Lehmann's bounds on two ¹A₁ levels of HeH₄⁴⁺ (twisted bow tie, R = 2 bohr)

Two electrons move in the continuum around fixed nuclei: the equilateral triangles He–H(1)–H(2) and He–H(3)–H(4), of side R, point in opposite directions from He, in perpendicular planes, where R = 2. In atomic units Ĥ = h₁ + h₂ + 1/r₁₂, with h = −∇²/2 − 2/r_He − 1/r_H(1) − 1/r_H(2) − 1/r_H(3) − 1/r_H(4). Energies omit the nuclear repulsion, 2·1/2 + 4·2/2 + 4·1/3.742 ≈ 6.069. The point group is D2d, with He at (0, 0, 0) and H(1) at (0.71, −0.71, 1.73) and the others placed by symmetry. In the sector ¹A₁ (totally symmetric), the levels are E₀ ≤ E₁ ≤ …, with each multiplet counted once. Enclose the lowest few together.

Energy bounds are rounded outwards (lower ones and ρ down, upper ones up), and certified gaps are rounded up. The height above E₀ and its percentage come from the printed bounds.

The states of h below −0.85 are counted by the eigenvalues above 1 of its Birman–Schwinger kernel. Expanding that in 1925 Sturmians, with a bound on the rest, shows that eigenvalue number 28 is at most 0.98, so there are only 27: 6×a₁ + 6×b₂ + 6×e + 2×b₁ + a₂. Gaussian orbitals |i⟩ approximate those, and 2×e + 2×a₁ + 2×b₂ + b₁ more allow for correlation. Bounds on their residuals prove h ≥ Σ eᵢ|i⟩⟨i| − 0.85(1 − P), where P projects on all 36. These are the main ones used below, with their radius about the centre of charge, their mean inverse distance from each kind of centre (which shows where they sit) and their e:

orbital | √⟨r²⟩ | ⟨1/r_He⟩ | ⟨1/r_H(1)⟩ | e
1a₁ | 0.874 | 1.99 | 0.51 | −4.011
1b₂ | 1.92 | 0.63 | 0.61 | −2.697
2a₁ | 2.15 | 0.76 | 0.59 | −2.419
3a₁ | 2.5 | 0.53 | 0.40 | −1.661
4a₁ | 3.8 | 0.43 | 0.33 | −1.270
5a₁ | 3.3 | 0.37 | 0.36 | −1.112
6a₁ | 4.5 | 0.31 | 0.26 | −0.971

Without repulsion a configuration has its bare energy, the sum of its e. A state with an electron outside P is only known to lie above −4.011 − 0.85 = −4.861, a ceiling on every bound from these orbitals. Bazley's projection restores part of the repulsion: by Cauchy–Schwarz, 1/r₁₂ is at least the operator that is (Q r₁₂ Q)⁻¹ on a set Q of configurations and 0 elsewhere, so that replacement lowers every level.

Alone in Q, a configuration is lifted by 1/⟨r₁₂⟩, which is less than its true ⟨1/r₁₂⟩, while the others stay at their bare energies. The lowest few are:

sector | configuration | bare | ⟨r₁₂⟩ | bare + 1/⟨r₁₂⟩ | ⟨1/r₁₂⟩
¹A₁ | (1a₁)² | −4.011 − 4.011 = −8.022 | 1.104 | −7.12 | 1.24
¹A₁ | 1a₁ 2a₁ | −4.011 − 2.419 = −6.430 | 2.123 | −5.96 | 0.685
¹A₁ | 1a₁ 3a₁ | −4.011 − 1.661 = −5.672 | 2.465 | −5.27 | 0.509
¹A₁ | (1b₂)² | −2.697 − 2.697 = −5.394 | 2.449 | −4.99 | 0.571
¹A₁ | 1a₁ 4a₁ | −4.011 − 1.270 = −5.281 | 3.656 | −5.01 | 0.386
¹A₁ | 1a₁ 5a₁ | −4.011 − 1.112 = −5.123 | 3.231 | −4.81 | 0.360
¹A₁ | 1a₁ 6a₁ | −4.011 − 0.971 = −4.982 | 4.308 | −4.75 | 0.301

That projection supplies a ρ ≤ Eₙ. Take the lowest n Ritz functions ψ of K correlated Gaussians, with upper bounds λ and residuals r = (Ĥ − λ)ψ. If their matrix of (Ĥ − x)(Ĥ − ρ) has k negative eigenvalues, then at least k levels lie between x and ρ, so Eₙ₋ₖ > x. That is Lehmann's bound. Even with half its kinetic energy, h is certified to stay above −6.8. So with T the electrons' kinetic energy and any s > 0, Ĥ + c ≥ (T + s)/2 for c = 13.6 + s/2. Dividing the product by Ĥ + c gives a weighted bound, in which (ρ + c)μ takes the place of ‖r‖² when x is near λ, for a certified μ ≥ 2⟨r|(T + s)⁻¹|r⟩. For comparison, "one by one" estimates the gap from applying that to single functions from the top down, each taking as its ρ the better of the result for the level above and Bazley's bound on it.

¹A₁ has 8·9/2 (a₁⊗a₁) + 8·9/2 (b₂⊗b₂) + 8·9/2 (e⊗e) + 3·4/2 (b₁⊗b₁) + 1·2/2 (a₂⊗a₂) = 115 configurations. With Q made from the lowest orbitals:

orbitals | size of Q | E₀ ≥ | E₁ ≥ | E₂ ≥
1 | 1 | −7.117 | −6.430 | −5.672
2 | 2 | −7.112 | −6.430 | −5.672
3 | 4 | −7.079 | −5.893 | −5.672
5 | 5 | −7.074 | −5.891 | −5.672
8 | 10 | −7.066 | −5.889 | −5.281
11 | 16 | −7.062 | −5.888 | −5.281
17 | 31 | −7.053 | −5.867 | −5.250
27 | 67 | −7.049 | −5.865 | −5.241
31 | 88 | −7.020 | −5.833 | −5.239
36 | 115 | −7.009 | −5.829 | −5.228

Take n = 2, ρ = −5.228, s = 5 and c = 16.1. In brackets is each Ritz value's gap to its weighted lower bound, with both rounded outwards:

K | λ₀ | λ₁ | seconds
8 | −6.905 (0.331) | −5.735 (1.044) | 0.5
16 | −6.925 (0.078) | −5.763 (0.382) | 1.2
32 | −6.931 (0.013) | −5.772 (0.064) | 4.1
64 | −6.9318 (0.0016) | −5.7736 (0.0079) | 13
128 | −6.93193 (0.00025) | −5.7737 (0.0013) | 52
256 | −6.931944 (0.000027) | −5.77378 (0.00016) | 230

At K = 256, the certified gaps compare with the estimates from the matrix's diagonal alone:

level | ‖r‖²/(ρ − λ) | unweighted gap | μ(ρ + c)/(ρ − λ) | weighted gap | one by one
E₀ | 0.104/1.703944 ≈ 0.061 | 0.063 | 4.05×10⁻⁶·10.872/1.703944 ≈ 2.6×10⁻⁵ | 0.000027 | 3.6×10⁻⁵
E₁ | 0.0948/0.54578 ≈ 0.17 | 0.18 | 7.46×10⁻⁶·10.872/0.54578 ≈ 0.00015 | 0.00016 | 0.00015

level | leading configurations (uncertified) | best enclosure | height above E₀
E₀ | (1a₁)² 92%, 1a₁ 2a₁ 6% | [−6.931971, −6.931944] | —
E₁ | 1a₁ 2a₁ 87% | [−5.77394, −5.77378] | [1.158004, 1.158191] (±0.0081%)